Certified correlations of the spin-½ Heisenberg strip of corner-sharing triangles with pendant spins

Each cell n ∈ ℤ has spins aₙ, bₙ and cₙ of length ½ (ħ = 1), and

H = Σₙ [aₙ·bₙ + bₙ·aₙ₊₁ + aₙ·aₙ₊₁ + 0.5 bₙ·cₙ].

Bound the mean of O = cₙ·bₙ₊₁, averaged over n, in every ground state, and then other correlations.

Bounds, including those on probabilities, are rounded outwards (lower ones down, upper ones up). Widths and probabilities come from the printed bounds.

The spectrum of O runs from −0.75 to 0.25. A matrix-product state of bond dimension χ = 48 has energy at most U = −0.9369 per cell. A ground state of H is a trial state for H + tΣₙO, so if that operator's energy is at least L(t), then t⟨O⟩ ≥ L(t) − U.

For t = 0.25, that operator is the sum of the translates of

K = 0.35 a₁·b₁ + 0.65 a₂·b₂ + 0.5 b₁·a₂ + 0.5 b₂·a₃ + 0.45 a₁·a₂ + 0.55 a₂·a₃ + 0.2 b₁·c₁ + 0.3 b₂·c₂ + 0.25 c₁·b₂.

The sectors of K begin at −1.021 for total spin ½, −0.929 for 3/2, −0.465 for 5/2 and 0.9375 for 7/2. So ⟨O⟩ ≥ (−1.021 + 0.9369)/0.25 ≥ −0.337.

For t = −1, take

K = 0.435 a₁·b₁ + 0.565 a₂·b₂ + 0.735 b₁·a₂ + 0.265 b₂·a₃ + 0.545 a₁·a₂ + 0.455 a₂·a₃ + 0.5 b₁·c₁ − c₁·b₂.

The cluster also holds c₂, which this operator leaves free but the sectors count. The sectors of K begin at −1.143 for total spin ½, −1.143 for 3/2, −0.850 for 5/2 and 0.625 for 7/2. So ⟨O⟩ ≤ (−1.143 + 0.9369)/(−1) ≤ 0.207.

Averaged over translations, any state's density matrix on the consecutive sites b₁, c₁, a₂, b₂, c₂, a₃, b₃, c₃, a₄, b₄, c₄ (written b₁…c₄) has equal marginals on its first and last eight spins. Minimizing the energy over all such matrices, at round values of t picked with hindsight from the optimization below, gives:

t | L(t) | ⟨O⟩
−0.5 | −0.990 | ≤ 0.107
−0.2 | −0.9570 | ≤ 0.101
−0.1 | −0.9527 | ≤ 0.158
0.1 | −0.9518 | ≥ −0.149
0.2 | −0.9553 | ≥ −0.092
0.5 | −1.035 | ≥ −0.197

With t optimized for each side, and shown rounded, the interval closes as follows. Each row rests on separate certificates, which are not printed. At infinite t, H drops out, which leaves a bound on O alone, such as an end of its spectrum. Widths are fractions of the operator's spectral range.

best cluster tried of each length, by L(0) | L(0) | best t (lower, upper) | ⟨O⟩ | width | time
a₁…b₂ | −1.12501 | 0.693, −∞ | −0.608 to 0.25 | 86% | 0.06 s
a₁…c₂ | −1.12501 | 0.693, −∞ | −0.608 to 0.25 | 86% | 0.08 s
a₁…a₃ | −0.989 | 0.2924, −0.72 | −0.259 to 0.194 | 45% | 0.1 s
c₁…a₄ | −0.979 | 0.296, −0.6418 | −0.222 to 0.160 | 38% | 0.2 s
a₁…c₃ | −0.960 | 0.2377, −0.38 | −0.142 to 0.130 | 27% | 0.3 s
c₁…c₄ | −0.957 | 0.2428, −0.381 | −0.119 to 0.116 | 24% | 0.8 s
b₁…c₄ | −0.951 | 0.248, −0.29 | −0.086 to 0.092 | 18% | 2 s

Without any U, b₁…c₄ allows −0.75 to 0.25; with U = −0.49999 (χ = 1), −0.75 to 0.25; with U = −0.826 (χ = 2), −0.417 to 0.233; with U = −0.921 (χ = 4), −0.147 to 0.136; with U = −0.9331 (χ = 8), −0.101 to 0.105.

The same method bounds other means. The last two columns, from the density matrix that gives L(0) and from the trial state, are uncertified.

operator | spectral range | proved on b₁…c₄ | width | at L(0) | trial state
aₙ·bₙ | 1 | −0.302 to 0.037 | 34% | −0.106 | −0.144
aₙ·aₙ₊₁ | 1 | −0.469 to −0.291 | 18% | −0.401 | −0.330
bₙ·cₙ | 1 | −0.732 to −0.560 | 17% | −0.678 | −0.638
cₙ·aₙ₊₁ | 1 | −0.065 to 0.186 | 25% | 0.071 | 0.089
cₙ·bₙ₊₁ | 1 | −0.086 to 0.092 | 18% | 0.005 | −0.004
bₙ·bₙ₊₁ | 1 | −0.084 to 0.082 | 17% | 0.006 | 0.020
cₙ·cₙ₊₁ | 1 | −0.154 to 0.066 | 22% | −0.021 | −0.021
aₙ·bₙ₊₁ | 1 | −0.045 to 0.130 | 18% | 0.055 | 0.049
cₙ·aₙ₊₂ | 1 | −0.189 to 0.055 | 24% | −0.071 | −0.072

These averages over n have consequences. The spins aₙ and aₙ₊₁ are entangled for at least some n, as −0.291 < −0.25, the limit for separable states, and form a singlet with mean probability 54.1 to 71.9%. The spins bₙ and cₙ are entangled for at least some n, as −0.56 < −0.25, and form a singlet with mean probability 81.0 to 98.2%. The signs of ⟨aₙ·bₙ⟩, ⟨cₙ·aₙ₊₁⟩, ⟨cₙ·bₙ₊₁⟩, ⟨bₙ·bₙ₊₁⟩, ⟨cₙ·cₙ₊₁⟩, ⟨aₙ·bₙ₊₁⟩ and ⟨cₙ·aₙ₊₂⟩ stay open.